The order of 2 forms of C₅H₃NS, by two-sided energy bounds

A. 2-Cyanothiophene, C₅H₃NS, is the planar ring S–C(CN)–CH–CH–CH, numbered 1 to 5 in that order, with C6–N7 on C2. The ring atoms lie on a circle in the yz plane, with z pointing from its centre to S1 and numbers increasing from +z towards +y, and outside bonds are radial. It has S1–C2 = 1.73, C2–C3 = 1.40, C3–C4 = 1.41, C4–C5 = 1.39, C5–S1 = 1.71, C2–C6 = 1.41, C6–N7 = 1.16 and C–H = 1.09 Å. Its state is the lowest ¹A′ in Cs, from π₁² π₂² π₃² π₄².
B. 3-Cyanothiophene, C₅H₃NS, is the planar ring S–CH–C(CN)–CH–CH, numbered 1 to 5 in that order, with C6–N7 on C3. The ring atoms lie on a circle in the yz plane, with z pointing from its centre to S1 and numbers increasing from +z towards +y, and outside bonds are radial. It has S1–C2 = 1.71, C2–C3 = 1.39, C3–C4 = 1.43, C4–C5 = 1.38, C5–S1 = 1.72, C3–C6 = 1.43, C6–N7 = 1.16 and C–H = 1.09 Å. Its state is the lowest ¹A′ in Cs, from π₁² π₂² π₃² π₄².

At each geometry Ĥ is the Coulomb Hamiltonian of 8 π electrons (48 more are frozen) in 7 orbitals: the highest occupied π orbitals of restricted Hartree–Fock in cc-pVDZ, and the virtual combinations that complete the STO-3G π space by largest overlap. Its rounded integrals define a finite-basis problem, not the continuum one. Bound the energy differences, in mEh, from k Lanczos steps on each Hartree–Fock (HF) determinant. Bounds are rounded outwards. Widths are taken from the printed bounds; other table entries, intermediate steps and diagnostics use unrounded values.

As exceptions, Ritz differences, bounds on differences and percentages based on them come from bounds that are already rounded. The percentage after “at least” is rounded down.

Count each spectrum from its own HF energy (−643.044 Eh for A), so that the first Lanczos element is a₁ = 0. Later diagonal elements are a_k, and off-diagonal ones b_k. β is the second level rounded down, proved by an untimed Cholesky factorization of the whole matrix with its lowest state lifted. Percentages are the largest uncertified weights of excitations.
form | HF energy | states | second level | β | largest part of b₁² | b₁ | a₂ | b₂
A | 0 | 490 | 53% π₃ → π₅ | 197 | 7.7% π₄² → π₅² | 242.43 | 865.65 | 374.25
B | −5.24726 | 490 | 53% π₃ → π₅ | 207 | 9.2% π₄² → π₅² | 244.28 | 864.95 | 371.79

The lowest Ritz value U is an upper bound, and Temple's U − σ²/(β − U) a lower one. Lehmann's, the best from the same moments, is the lowest level after adding the diagonal element that makes β an eigenvalue. Take k = 2. For B, U = 864.95/2 − √(864.95²/4 + 244.28²) ≈ −64.22, with the residual σ = 371.79×64.22/√(244.28² + 64.22²) = 94.53, so Temple gives −64.22 − 94.53²/271.22 ≈ −97.2. Lehmann's extra element is 207 + 371.79²/(864.95 − 207 + 244.28²/207) = 353.1, which gives −92.3. For A, U = 865.65/2 − √(865.65²/4 + 242.43²) ≈ −63.27, with the residual σ = 374.25×63.27/√(242.43² + 63.27²) = 94.51, so Temple gives −63.27 − 94.51²/260.27 ≈ −97.6. Lehmann's extra element is 197 + 374.25²/(865.65 − 197 + 242.43²/197) = 341.8, which gives −92.5.

To enclose the difference between A and B (uncertified, 5.426), start from that of the HF energies, add a bound on the first one's correlation energy, and subtract the opposite bound on the second's. The correlation energies shown use Lehmann's bound:
k | ms | correlation, B | correlation, A | Ritz difference (no bound) | Temple | Lehmann | width/difference
1 | 1 | [−288.3, 0] | [−298.4, 0] | 5.2 | [−293.2, 293.6] | [−293.2, 293.6] | 110
2 | 2 | [−92.3, −64.2] | [−92.5, −63.2] | 6.2 | [−28.2, 39.3] | [−23.1, 34.4] | 11
3 | 3 | [−75.2, −70.7] | [−75.5, −70.0] | 5.95 | [−1.4, 11.8] | [0.4, 10.5] | 1.9
4 | 3 | [−73.0, −71.8] | [−73.0, −71.5] | 5.55 | [3.1, 7.4] | [4.0, 6.8] | 0.52
6 | 4 | [−72.341, −72.247] | [−72.18, −72.05] | 5.44 | [5.224, 5.608] | [5.314, 5.539] | 0.041
8 | 5 | [−72.303, −72.292] | [−72.125, −72.111] | 5.43 | [5.398, 5.452] | [5.414, 5.440] | 0.0048
10 | 6 | [−72.298, −72.296] | [−72.120, −72.118] | 5.43 | [5.422, 5.428] | [5.423, 5.428] | 0.00092

Against the uncertified −72.30 and −72.12, the printed upper bounds at k = 4 are off by 0.5 and 0.62, which cancel to 0.12 in their difference. In the enclosure they add, along with Lehmann's 0.7 and 0.88, to 2.7 before its own rounding. The first row to prove that A lies above B is k = 3. Correlation within this space raises the difference by at least 3.3%.

form | largest weights (uncertified) | correlation, k = 10 | above B | kJ/mol | CCSD(T), kJ/mol
A | 91% RHF and 1.8% π₄² → π₅² | [−72.120, −72.118] | [5.423, 5.428] | [14.23, 14.26] | 9.8
B | 91% RHF and 1.6% π₄² → π₅² | [−72.298, −72.296] | 0 | 0 | 0

The last column, uncertified, correlates the valence electrons in all of cc-pVDZ. It puts A 31% below the middle of its interval, an effect of the small space that the bounds do not cover.